Relaxation rate of a birth–death process with self-repressed production

A count n = 0, 1, 2, … rises by one at rate b(n) = 40/(n + 2) (self-repressed production) and falls by one at rate d(n) = n + 2n²/(n² + 4) (decay + sigmoidal predation). Bound the generator's gap Δ, with no cut-off on n.

Bounds are rounded outwards (lower ones down, upper ones up), and the constant B in Hardy's inequality is rounded up. Percentages come from the printed bounds.

For any observable f, the differences f(n+1) − f(n) decay under a tridiagonal matrix whose row n is −d(n), a(n) = b(n) + d(n+1), −b(n+1). Constants drop out, so its lowest level is Δ. A positive trial vector with successive ratios v(n) gives Chen's Barta-type bound Δ ≥ inf κ(n), κ = a(n) − d(n)/v(n−1) − b(n+1)v(n).
With v = 1, κ = (n⁶ + 7n⁵ + 65n⁴ + 161n³ + 562n² + 604n + 968)/[(n + 3)(n + 2)(n² + 4)(n² + 2n + 5)], and runs 121/15, 74/15, 44/13, 2.55, 2.08, 1.79, …. Its infimum is the limit n → ∞, so Δ ≥ 1.
With v = 7/6, κ = (3n⁷ + 48n⁶ + 124n⁵ + 1126n⁴ + 2125n³ + 8786n² + 8004n + 14728)/[21(n + 3)(n + 2)(n² + 4)(n² + 2n + 5)], and runs 263/45, 52/15, 2.480, 2.064, 1.924, 1.917, 1.978, 2.075, …. Its least value is at n = 5, so Δ ≥ 1.91.

From π(n+1)/π(n) = b(n)/d(n+1), the equilibrium π runs 0.0011, 0.015, 0.068, 0.156, 0.223, 0.221, 0.162, 0.091, 0.041, 0.015, 0.0046, …, with median 5. Hardy's inequality gives Δ ≥ 1/(4B), where B is the largest product of a tail's probability and the resistance Σ1/(πb) between it and the median. From the unrounded π, the largest on each side are 0.2408 × 1.475 for n ≤ 3 and 0.1537 × 2.028 for n ≥ 7. So Δ ≥ 1/(4 × 0.356) ≥ 0.702.

To force κ ≥ x, take p(n) = b(n+1)v(n) from the pivots p(n) = a(n) − x − b(n)d(n)/p(n−1). Long values of b, d and a are shown to five digits, but used unrounded:
n | b | d | a | p at x = 2.04, rounded down | at 2.05, up
0 | 20 | 0 | 21.4 | 19.36 | 19.35
1 | 40/3 | 1.4 | 49/3 | 13.32 | 13.32
2 | 10 | 3 | 187/13 | 10.09 | 10.09
3 | 8 | 57/13 | 13.6 | 8.083 | 8.074
4 | 20/3 | 5.6 | 1165/87 | 6.732 | 6.717
5 | 40/7 | 195/29 | 473/35 | 5.766 | 5.744
6 | 5 | 7.8 | 734/53 | 5.045 | 5.01
7 | 40/9 | 469/53 | 2192/153 | 4.491 | 4.427
8 | 4 | 168/17 | 1267/85 | 4.063 | 3.927
9 | 40/11 | 927/85 | 2225/143 | 3.758 | 3.411
10 | 10/3 | 155/13 | 6101/375 | 3.653 | 2.568
11 | 40/13 | 12.936 | 8188/481 | 4.086 | −0.5267
12 | 20/7 | 516/37 | 17.811 | – | –
As p(11) ≥ (4/3)b(12), continue with v = 4/3. Then κ(12 + j) − 2.04 ≥ (75j⁷ + 6663j⁶ + 249677j⁵ + 5120765j⁴ + 62073740j³ + 444193552j² + 1733125608j + 2832333920)/[300(j + 15)(j + 14)(j² + 24j + 148)(j² + 26j + 173)] ≥ 0, so Δ ≥ 2.04. The pivot −0.5267 shows that a finite block has a level at or below 2.05, so Δ ≤ 2.05.

The same two tests, with x optimized:
pivots kept | tail v | Δ ≥ | Δ ≤ | width over the best upper bound | seconds
2 | 7/6 | 1.91 | 13.9 | 587% | 0.3
5 | 7/6 | 1.91 | 4.48 | 126% | 0.3
7 | 8/7 | 2.012 | 2.77 | 37% | 0.3
9 | 10/9 | 2.0404 | 2.20 | 7.8% | 0.3
11 | 11/10 | 2.04299 | 2.063 | 0.98% | 0.3
14 | 11/10 | 2.04331 | 2.04358 | 0.013% | 0.3
16 | 11/10 | 2.04331 | 2.04333 | <0.001% | 0.3

So 2.04331 ≤ Δ ≤ 2.04333, a width of under 0.001% of the upper bound. Hardy reaches 34% of that bound, and v = 7/6 reaches 93%. The test function n has ⟨b⟩/Var n ≈ 6.36/2.99, about 1.04 times that bound (uncertified).